Do the charges −1, −1 and 1.2 bind at masses 1, 0.9 and 4?

In the 3D continuum (ħ = 1), three particles with masses 1, 0.9 and 4 and charges −1, −1 and 1.2 have
H = p₁²/2 + 5p₂²/9 + p₃²/8 + 1/r₁₂ − 1.2/r₁₃ − 1.2/r₂₃.
E is the bottom of the spectrum at zero total momentum.

Final and intermediate bounds are rounded outwards (lower ones down, upper ones up), with their coefficients rounded in the safe direction and the masses around a fixed centre up. Percentages come from the printed numbers.

1. The threshold. The atom 13 has reduced mass 0.8 and energy −0.576 and the atom 23 has reduced mass 36/49 and energy −648/1225, so binding means E < −0.576. Far away, particle 2 feels −1/(5r), which guarantees some binding but not how much.

2. One exponential. Any state's mean energy bounds E from above. Put r₁₂ = x + y, r₁₃ = x + z, r₂₃ = y + z, with volume r₁₂r₁₃r₂₃ dx dy dz. For the weight exp(−αx − βy − γz), let Π = αβγ. In units of 1/Π³, the overlap (the integral of 1) is 2(α + β + γ)(αβ + αγ + βγ) − 4Π, and the integral of 1/r₁₂ is 2α²β² + (α + β + γ)Π. By parts, ψ = e^(−F) has ⟨p²⟩ = ⟨∇²F⟩/2. Between two exponentials with exponents a, b and a′, b′ at a particle, its p² gives (a + b)(a′ + b′) − (ab′ + a′b)(1 − cos θ), with θ the angle there, and the integral of 1 − cos θ₁ is 4α²(β + γ). Take ψ = exp(r₁₂/2 − 7r₁₃/2 − 5r₂₃/2).
ψ² has (α, β, γ) = (6, 4, 12), Π = 288 and overlap 2·22·144 − 4·288 = 5184. 1/r₁₂ gives 2·24² + 6336 = 7488, 1/r₁₃ gives 2·72² + 6336 = 16704 and 1/r₂₃ gives 2·48² + 6336 = 10944.
Then p₁² gives −(1/2)·7488 + (7/2)·16704 = 54720, p₂² gives −(1/2)·7488 + (5/2)·10944 = 23616 and p₃² gives (7/2)·16704 + (5/2)·10944 = 85824. The kinetic energy is (1/2)·54720 + (5/9)·23616 + (1/8)·85824 = 51208 and the net attraction is −7488 + 1.2·16704 + 1.2·10944 = 25689.6.
Multiplying the exponents by λ gives ⟨H⟩ ≤ 9.87809λ² − 4.95555λ. At λ ≈ 0.2508, E ≤ −4.95555²/(4·9.87809) ≤ −0.62151. That is 7.9% below −0.576.

3. Two exponentials. Take ψ = φ + 2χ/3, with φ = exp(r₁₂ − 4r₁₃ − 6r₂₃) and χ = exp(−6r₁₃ − 2r₂₃).
φ² has (α, β, γ) = (6, 10, 20), Π = 1200 and overlap 2·36·380 − 4·1200 = 22560. 1/r₁₂ gives 2·60² + 43200 = 50400, 1/r₁₃ gives 2·120² + 43200 = 72000 and 1/r₂₃ gives 2·200² + 43200 = 123200.
Then p₁² gives −50400 + 4·72000 = 237600, p₂² gives −50400 + 6·123200 = 688800 and p₃² gives 4·72000 + 6·123200 = 1027200. The kinetic energy is (1/2)·237600 + (5/9)·688800 + (1/8)·1027200 = 1889600/3 and the net attraction is −50400 + 1.2·72000 + 1.2·123200 = 183840.
φχ has (α, β, γ) = (9, 7, 18), Π = 1134 and overlap 2·34·351 − 4·1134 = 19332. 1/r₁₂ gives 2·63² + 38556 = 46494, 1/r₁₃ gives 2·162² + 38556 = 91044 and 1/r₂₃ gives 2·126² + 38556 = 70308. The three 1 − cos θ give 8100, 5292 and 20736.
Then p₁² gives 18·19332 + 6·8100 = 396576, p₂² gives 10·19332 + 2·5292 = 203904 and p₃² gives 80·19332 − 44·20736 = 634176. The kinetic energy is (1/2)·396576 + (5/9)·203904 + (1/8)·634176 = 390840 and the net attraction is −46494 + 1.2·91044 + 1.2·70308 = 147128.4.
χ² has (α, β, γ) = (12, 4, 16), Π = 768 and overlap 2·32·304 − 4·768 = 16384. 1/r₁₂ gives 2·48² + 24576 = 29184, 1/r₁₃ gives 2·192² + 24576 = 98304 and 1/r₂₃ gives 2·64² + 24576 = 32768.
Then p₁² gives 6·98304 = 589824, p₂² gives 2·32768 = 65536 and p₃² gives 6·98304 + 2·32768 = 655360. The kinetic energy is (1/2)·589824 + (5/9)·65536 + (1/8)·655360 = 3719168/9 and the net attraction is −29184 + 1.2·98304 + 1.2·32768 = 128102.4.
Relative to φ², the other two have the weights (4/3)·(200/189)³ ≈ 1.579950 and (4/9)·(25/16)³ ≈ 1.695421. The sums are about 80881.4 for the norm, 1947990 for the kinetic energy and 633483 for the attraction.
Multiplying the exponents by λ gives ⟨H⟩ ≤ 24.0846λ² − 7.83224λ. At λ ≈ 0.1626, E ≤ −7.83224²/(4·24.0846) ≤ −0.63675.

4. Bazley's lower bound. Since p₃² = (p₁ + p₂)² = 0.198p₁² − 99p₂²/401 + (500/401)(0.802p₁ + p₂)², the kinetic energy is at least that of masses 0.953 and 0.953 around a fixed centre. Without 1/r₁₂ the ground state is exp(−1.1436r₁₃ − 1.1436r₂₃), at −0.68616 − 0.68616 = −1.37232, and the next level is 0.51462 higher. The bare ground state has ⟨r₁₂⟩ = 35/(16·1.1436) ≤ 1.913, so by Cauchy–Schwarz 1/r₁₂ is at least 1/1.913 times its projector. That lifts this one state and leaves the next level where it is.
E ≥ −1.37232 + min(1/1.913, 0.51462) = −0.8577.

Result: −0.8577 ≤ E ≤ −0.63675. The system is bound by at least 0.63675 − 0.576 = 0.06075, or about 10.5% of the atom's binding energy. A large basis gives −0.64319 (uncertified), so the proof finds about 90% of the binding.
Step 3's state has ⟨1/r₁₂⟩ ≤ 0.349, ⟨1/r₁₃⟩ ≈ 0.769 and ⟨1/r₂₃⟩ ≈ 0.583. So it stays below −0.576 while the coefficient of 1/r₁₂ is under 1 + 0.06075/0.349 ≥ 1.17.

Second case. Three particles with masses 1, 0.9 and 4 and charges −1, −0.95 and 1.2 have
H = p₁²/2 + 5p₂²/9 + p₃²/8 + 0.95/r₁₂ − 1.2/r₁₃ − 1.14/r₂₃.

1. The threshold. The atom 13 has reduced mass 0.8 and energy −0.576 and the atom 23 has reduced mass 36/49 and energy −29241/61250, so binding means E < −0.576. Far away, particle 2 feels −0.19/r, which guarantees some binding but not how much.

2. One exponential. Take ψ = exp(r₁₂/2 − 4r₁₃ − 5r₂₃/2).
ψ² has (α, β, γ) = (7, 4, 13), Π = 364 and overlap 2·24·171 − 4·364 = 6752. 1/r₁₂ gives 2·28² + 8736 = 10304, 1/r₁₃ gives 2·91² + 8736 = 25298 and 1/r₂₃ gives 2·52² + 8736 = 14144.
Then p₁² gives −(1/2)·10304 + 4·25298 = 96040, p₂² gives −(1/2)·10304 + (5/2)·14144 = 30208 and p₃² gives 4·25298 + (5/2)·14144 = 136552. The kinetic energy is (1/2)·96040 + (5/9)·30208 + (1/8)·136552 = 736841/9 and the net attraction is −0.95·10304 + 1.2·25298 + 1.14·14144 = 36692.96.
Multiplying the exponents by λ gives ⟨H⟩ ≤ 12.1255λ² − 5.43438λ. At λ ≈ 0.2241, E ≤ −5.43438²/(4·12.1255) ≤ −0.60889. That is 5.7% below −0.576.

3. Two exponentials. Take ψ = φ + χ, with φ = exp(−6r₁₃ − 2r₂₃) and χ = exp(r₁₂ − 4r₁₃ − 6r₂₃).
φ² has (α, β, γ) = (12, 4, 16), Π = 768 and overlap 2·32·304 − 4·768 = 16384. 1/r₁₂ gives 2·48² + 24576 = 29184, 1/r₁₃ gives 2·192² + 24576 = 98304 and 1/r₂₃ gives 2·64² + 24576 = 32768.
Then p₁² gives 6·98304 = 589824, p₂² gives 2·32768 = 65536 and p₃² gives 6·98304 + 2·32768 = 655360. The kinetic energy is (1/2)·589824 + (5/9)·65536 + (1/8)·655360 = 3719168/9 and the net attraction is −0.95·29184 + 1.2·98304 + 1.14·32768 = 127595.52.
φχ has (α, β, γ) = (9, 7, 18), Π = 1134 and overlap 2·34·351 − 4·1134 = 19332. 1/r₁₂ gives 2·63² + 38556 = 46494, 1/r₁₃ gives 2·162² + 38556 = 91044 and 1/r₂₃ gives 2·126² + 38556 = 70308. The three 1 − cos θ give 8100, 5292 and 20736.
Then p₁² gives 18·19332 + 6·8100 = 396576, p₂² gives 10·19332 + 2·5292 = 203904 and p₃² gives 80·19332 − 44·20736 = 634176. The kinetic energy is (1/2)·396576 + (5/9)·203904 + (1/8)·634176 = 390840 and the net attraction is −0.95·46494 + 1.2·91044 + 1.14·70308 = 145234.62.
χ² has (α, β, γ) = (6, 10, 20), Π = 1200 and overlap 2·36·380 − 4·1200 = 22560. 1/r₁₂ gives 2·60² + 43200 = 50400, 1/r₁₃ gives 2·120² + 43200 = 72000 and 1/r₂₃ gives 2·200² + 43200 = 123200.
Then p₁² gives −50400 + 4·72000 = 237600, p₂² gives −50400 + 6·123200 = 688800 and p₃² gives 4·72000 + 6·123200 = 1027200. The kinetic energy is (1/2)·237600 + (5/9)·688800 + (1/8)·1027200 = 1889600/3 and the net attraction is −0.95·50400 + 1.2·72000 + 1.14·123200 = 178968.
Relative to φ², the other two have the weights 2·(128/189)³ ≈ 0.6212616 and (16/25)³ = 0.262144. The sums are about 34308.20 for the norm, 821170.5 for the kinetic energy and 264739.6 for the attraction.
Multiplying the exponents by λ gives ⟨H⟩ ≤ 23.9352λ² − 7.71651λ. At λ ≈ 0.1612, E ≤ −7.71651²/(4·23.9352) ≤ −0.62193.

4. Bazley's lower bound. Since p₃² = (p₁ + p₂)² = 0.32p₁² − 8p₂²/17 + (25/17)(0.68p₁ + p₂)², the kinetic energy is at least that of masses 0.926 and 1.01 around a fixed centre. Without 0.95/r₁₂ the ground state is exp(−1.1112r₁₃ − 1.1514r₂₃), at −0.66672 − 0.656298 = −1.323018, and the next level is 0.4922235 higher. The bare ground state has ⟨r₁₂⟩ = 3/2.2224 + 3/2.3028 − (3·1.1112² + 7·1.1112·1.1514 + 3·1.1514²)/(2·2.2626³) ≤ 1.935, so by Cauchy–Schwarz 0.95/r₁₂ is at least 0.95/1.935 times its projector.
E ≥ −1.323018 + min(0.95/1.935, 0.4922235) ≥ −0.83207.

Result: −0.83207 ≤ E ≤ −0.62193. The system is bound by at least 0.62193 − 0.576 = 0.04593, or about 8.0% of the atom's binding energy. A large basis gives −0.62724 (uncertified), so the proof finds about 90% of the binding.
Step 3's state has ⟨1/r₁₂⟩ ≤ 0.335, ⟨1/r₁₃⟩ ≈ 0.816 and ⟨1/r₂₃⟩ ≈ 0.511. So it stays below −0.576 while the coefficient of 1/r₁₂ is under 0.95 + 0.04593/0.335 ≥ 1.08.